A Coulomb centre in an anisotropic trap

(a) A particle in three dimensions has H = p₁² + p₂² + p₃² − 2/r + x²/4 + 4y² + z²/16, with ħ = 1 and momenta p₁, p₂, p₃ along x, y, z. Enclose its lowest energy E₀.
(b) As in (a), with H = p₁² + p₂² + p₃² − 2/r + 4x² + 4y² + z²/16.

Bounds are rounded outwards (lower ones down, upper ones up). Gaps and percentages come from the rounded numbers as printed.

(a) Split the coefficient of pᵢ² as sᵢ² + tᵢ². Expanding Σ‖(sᵢ∂ᵢ + κxᵢ/r)ψ‖² ≥ 0 gives Σsᵢ²pᵢ² ≥ (κ/r)Σsᵢ(1 − xᵢ²/r²) − κ², and the last sum is at least that of the two smallest sᵢ, so κ can be set to cancel the Coulomb term. The rest of each kinetic term goes to the trap, as t²p² + w²x² ≥ tw.

All of the kinetic energy: s = (1, 1, 1) needs κ = 2/(1 + 1) = 1, so E₀ ≥ −1.

One share for all axes: s = (4/5, 4/5, 4/5) leaves t = (3/5, 3/5, 3/5), and needs κ = 2/(4/5 + 4/5) = 5/4, so E₀ ≥ −25/16 + 3/10 + 6/5 + 3/20 = 7/80 > 0.08.

A share for each axis: s = (24/25, 3/5, 24/25) leaves t = (7/25, 4/5, 7/25), and needs κ = 2/(3/5 + 24/25) = 50/39, so E₀ ≥ −2500/1521 + 7/50 + 8/5 + 7/100 > 0.16.

A radial state sees the averages over the axes, (−∇² + V) with V = 23r²/16 − 2/r; call the bracket's lowest level ε. Take ψ = (1 + 2r)φ with φ = e^(−5r/2), so that ψ′/φ = −5r − 1/2. Averaging over the normalized φ², ⟨rⁿ⁺¹⟩/⟨rⁿ⟩ = (n + 3)/5, so ⟨1/r⟩ = 5/2, ⟨r⟩ = 3/5, ⟨r²⟩ = 12/25, ⟨r³⟩ = 12/25 and ⟨r⁴⟩ = 72/125. Then
  norm = ⟨4r² + 4r + 1⟩ = 48/25 + 12/5 + 1 = 133/25
  kinetic = ⟨25r² + 5r + 1/4⟩ = 12 + 3 + 1/4 = 61/4
  potential = ⟨23r⁴/4 + 23r³/4 + 23r²/16 − 8r − 8 − 2/r⟩ = 414/125 + 69/25 + 69/100 − 24/5 − 8 − 5 = −5519/500
and ε ≤ (61/4 − 5519/500)/(133/25) = 1053/1330 < 0.80. Hence E₀ ≤ ε ≤ 1053/1330 < 0.80.

So 0.16 ≤ E₀ ≤ 0.80, a gap of 26% of the kinetic energy (2.44). Numerically (uncertified) E₀ ≈ 0.468. On the same scale the lower bounds −1.00, 0.08 and 0.16 miss it by 60%, 16% and 13%, and the upper by 14%.

(b) All of the kinetic energy: s = (1, 1, 1) needs κ = 2/(1 + 1) = 1, so E₀ ≥ −1.

One share for all axes: s = (4/5, 4/5, 4/5) leaves t = (3/5, 3/5, 3/5), and needs κ = 2/(4/5 + 4/5) = 5/4, so E₀ ≥ −25/16 + 6/5 + 6/5 + 3/20 = 79/80 > 0.98.

A radial state sees the averages over the axes, (−∇² + V) with V = 43r²/16 − 2/r; call the bracket's lowest level ε. Take ψ = (1 + 4r)φ with φ = e^(−3r), so that ψ′/φ = 1 − 12r. Averaging over the normalized φ², ⟨rⁿ⁺¹⟩/⟨rⁿ⟩ = (n + 3)/6, so ⟨1/r⟩ = 3, ⟨r⟩ = 1/2, ⟨r²⟩ = 1/3, ⟨r³⟩ = 5/18 and ⟨r⁴⟩ = 5/18. Then
  norm = ⟨16r² + 8r + 1⟩ = 16/3 + 4 + 1 = 31/3
  kinetic = ⟨144r² − 24r + 1⟩ = 48 − 12 + 1 = 37
  potential = ⟨43r⁴ + 43r³/2 + 43r²/16 − 32r − 16 − 2/r⟩ = 215/18 + 215/36 + 43/48 − 16 − 16 − 6 = −307/16
and ε ≤ (37 − 307/16)/(31/3) = 855/496 < 1.73. Hence E₀ ≤ ε ≤ 855/496 < 1.73.

So 0.98 ≤ E₀ ≤ 1.73, a gap of 23% of the kinetic energy (3.32). Numerically (uncertified) E₀ ≈ 1.466. On the same scale the lower bounds −1.00 and 0.98 miss it by 74% and 15%, and the upper by 8.0%.